Moment hierarchy for the spin-3/2 Heisenberg model on a bond-depleted face-centred cubic lattice, J = (0.6, −0.3, 1)

Spins 3/2 sit on an infinite face-centred cubic lattice with 1/6 of its bonds removed. Its 3D cell has three sites (A1, A2, B), and A2(−1,0,0) is A2 shifted by (−1,0,0) cells. Each cell's 15 bonds form three symmetry classes:
class 1, J₁ = 0.6: A1–A2, A1–A2(−1,0,0), A1–A2(−1,1,0) (making sheets)
class 2, J₂ = −0.3: A1–B(0,0,−1), A1–B(−1,0,−1), A1–B(0,−1,−1), A2–B, A2–B(0,−1,0), A2–B(1,−1,0) (making sheets)
class 3, J₃ = 1: A1–A1(1,0,0), A1–A1(0,1,0), A1–A1(1,−1,0), A2–A2(1,0,0), A2–A2(0,1,0), A2–A2(1,−1,0) (making sheets)
H = Σ J Sᵢ·Sⱼ counts each bond once, with ħ = 1. Bound the ground-state energy per site, e.

Bounds and proved ranges are rounded outwards (lower ends down, upper ends up), and a tiny safety margin can shift even round values. Gaps and percentages come from the printed numbers.

Let c₁, c₂, c₃ be the means of ⟨S·S⟩ over each class. Then e = 0.6 c₁ − 0.6 c₂ + 2c₃. Adding angular momenta shows −c₂ ≥ −9/4 on a bond, 3c₃ ≥ −21/4 on a triangle (A1, A1(1,0,0), A1(1,−1,0)) and 3c₁ + 3c₃ ≥ −15/2 on a tetrahedron (A1, A2, A1(1,0,0), A1(1,−1,0)). Multiplying by 0.6, 7/15 and 0.2 and summing gives e ≥ −5.3000.

Any state bounds e from above. These repeat a unit along the given cell vectors, perhaps with commuting or disjoint gates on top, so that interval arithmetic can evaluate them on the infinite lattice.
optimized unit | repeated by | e ≤
15 unentangled spins | (3,−2,0) (1,1,0) (0,0,1) | −2.5197
15 spins with 75 commuting gates exp(−iθSᶻSᶻ), one a bond, in local axes | (3,−2,0) (1,1,0) (0,0,1) | −2.7925
one 8-site and one 7-site cluster | (3,−2,0) (1,1,0) (0,0,1) | −2.6432
one 8-site and one 7-site cluster joined by five 2-site gates | (3,−2,0) (1,1,0) (0,0,1) | −2.7049

The matrix ⟨P†Q⟩ over any list of operators is positive semidefinite in every state. A ground state averaged over symmetries keeps its energy, so entries can be equated under translations and 12 point operations, and many vanish or coincide by spin symmetries and time reversal. Optimizing over the remaining entries, or moments, is a semidefinite program, whose dual certificate is verified in interval arithmetic. Lists are centred on A1 and B, with 1 included, and reach is the sum of an operator's sites' distances from the centre, in bonds. For example, with A1, A2, B(0,0,−1) as sites 0 to 2, the matrix's real part, summed over components, includes
P \ Q | S₀ | S₁ | S₂ | iS₀×S₁ | iS₀×S₂
S₀ | 15/4 | c₁ | c₂ | −c₁ | −c₂
S₁ | c₁ | 15/4 | ⟨S₁·S₂⟩ | c₁ | 0
S₂ | c₂ | ⟨S₁·S₂⟩ | 15/4 | 0 | c₂
iS₀×S₁ | −c₁ | c₁ | 0 | 225/16 − c₁ − ⟨(S₀·S₁)²⟩ | (15/4)⟨S₁·S₂⟩ − Re⟨(S₀·S₁)(S₀·S₂)⟩
iS₀×S₂ | −c₂ | 0 | c₂ | (15/4)⟨S₁·S₂⟩ − Re⟨(S₀·S₁)(S₀·S₂)⟩ | 225/16 − c₂ − ⟨(S₀·S₂)²⟩

rung | operators added (how many at each centre) | moments | e ≥ | relative gap to −2.7925 | uncertified c₁, c₂, c₃ | seconds
1 | Sᵢ to reach 1 (13+7) | 14 | −4.2001 | 50% | −0.75, 0.75, −1.65 | <0.1
2 | Sᵢ to reach 3 (147+129) | 190 | −4.2001 | 50% | −0.75, 0.75, −1.65 | 0.3
3 | Sᵢ·Sⱼ on bonds to reach 3 (105+66) | 539 | −4.2001 | 50% | −0.75, 0.75, −1.65 | 0.5
4 | Sᵢ×Sⱼ on bonds to reach 3 (105+66) | 1171 | −3.1348 | 12% | −0.61, 0.58, −1.21 | 2
5 | rank-2 SᵢSⱼ on bonds to reach 3 (105+66) | 1171 | −3.1348 | 12% | −0.61, 0.58, −1.21 | 2
6 | Sᵢ·Sⱼ on bonds to reach 4 (183+144); Sᵢ×Sⱼ on bonds to reach 5 (369+330); rank-2 SᵢSⱼ on bonds to reach 4 (183+144) | 3860 | −3.1236 | 12% | −0.61, 0.57, −1.21 | 73
Rank 2 is the symmetric traceless part of the tensor product. Here and below, a list inherits the bound of any list that it contains, where that is higher than its own solve gave.

Starting from rung 5's −3.1348, each group of operators is either dropped or extended by one shell, and the extensions' gains were used to choose rung 6:
operators | e ≥ if dropped | next reach (how many) | moments | e ≥ if extended
Sᵢ | −4.1036 | not run | – | –
Sᵢ·Sⱼ on bonds | −3.8005 | 4 (183+144) | 1518 | −3.1348
Sᵢ×Sⱼ on bonds | −4.2001 | 4 (183+144) | 1851 | −3.1316
rank-2 SᵢSⱼ on bonds | −3.1348 | 4 (183+144) | 2198 | −3.1348
Dropping Sᵢ×Sⱼ on bonds costs most, 1.0653 or 311% of that rung's gap. Of the extensions that were run, that of Sᵢ×Sⱼ on bonds gains most, 0.0032 or 0.93% of that rung's gap.

Rung 6 raises the −5.3000 worked out above to −3.1236, with a separate certificate that isn't printed. So −3.1236 ≤ e ≤ −2.7925, which is 0.2728 to 0.6039 below the unentangled state's −2.5197. Minimizing and maximizing a mean under rung 5 and e ≤ −2.7925 bounds it too.
symmetry-averaged mean | rung 6, uncertified | best trial state | proved range
c₁ | −0.606 | −0.493 | −1.215 to 0.144 (valid, but the solve stopped short)
c₂ | 0.574 | 0.488 | −0.154 to 1.033
c₃ | −1.208 | −1.102 | −1.388 to −0.738
S·S on A1–A2(0,1,0) (2 steps) | 1.125 | not run | ≥ −0.648 (valid, but the solve stopped short)
S·S on A1–B(1,−1,−1) (2 steps) | −1.173 | not run | −3.233 to 1.219 (valid, but the solve stopped short)
S·S on A1–B(1,0,0) (3 steps) | 0.427 | not run | −1.175 to 1.418
S·S on A1–A2(1,1,0) (3 steps) | −0.926 | not run | not run

At other values of J₁, rung 5 and a state with commuting gates, its repeating unit and angles chosen afresh for each row, give these bounds, beside the rung's uncertified means:
J₁ | e ≥ | e ≤ | relative gap | c₁ | c₂ | c₃ | S·S on A1–A2(0,1,0)
0 | −2.8789 | −2.5873 | 11% | 0.00 | 0.34 | −1.34 | 0.00
0.2 | −2.9377 | −2.6061 | 13% | −0.37 | 0.41 | −1.31 | 0.73
0.4 | −3.0245 | −2.6967 | 12% | −0.49 | 0.50 | −1.26 | 0.94
0.8 | −3.2679 | −2.8937 | 13% | −0.72 | 0.65 | −1.15 | 1.32
1 | −3.4227 | −3.0250 | 13% | −0.83 | 0.72 | −1.08 | 1.52
1.4 | −3.7955 | −3.3724 | 13% | −1.03 | 0.84 | −0.92 | 1.65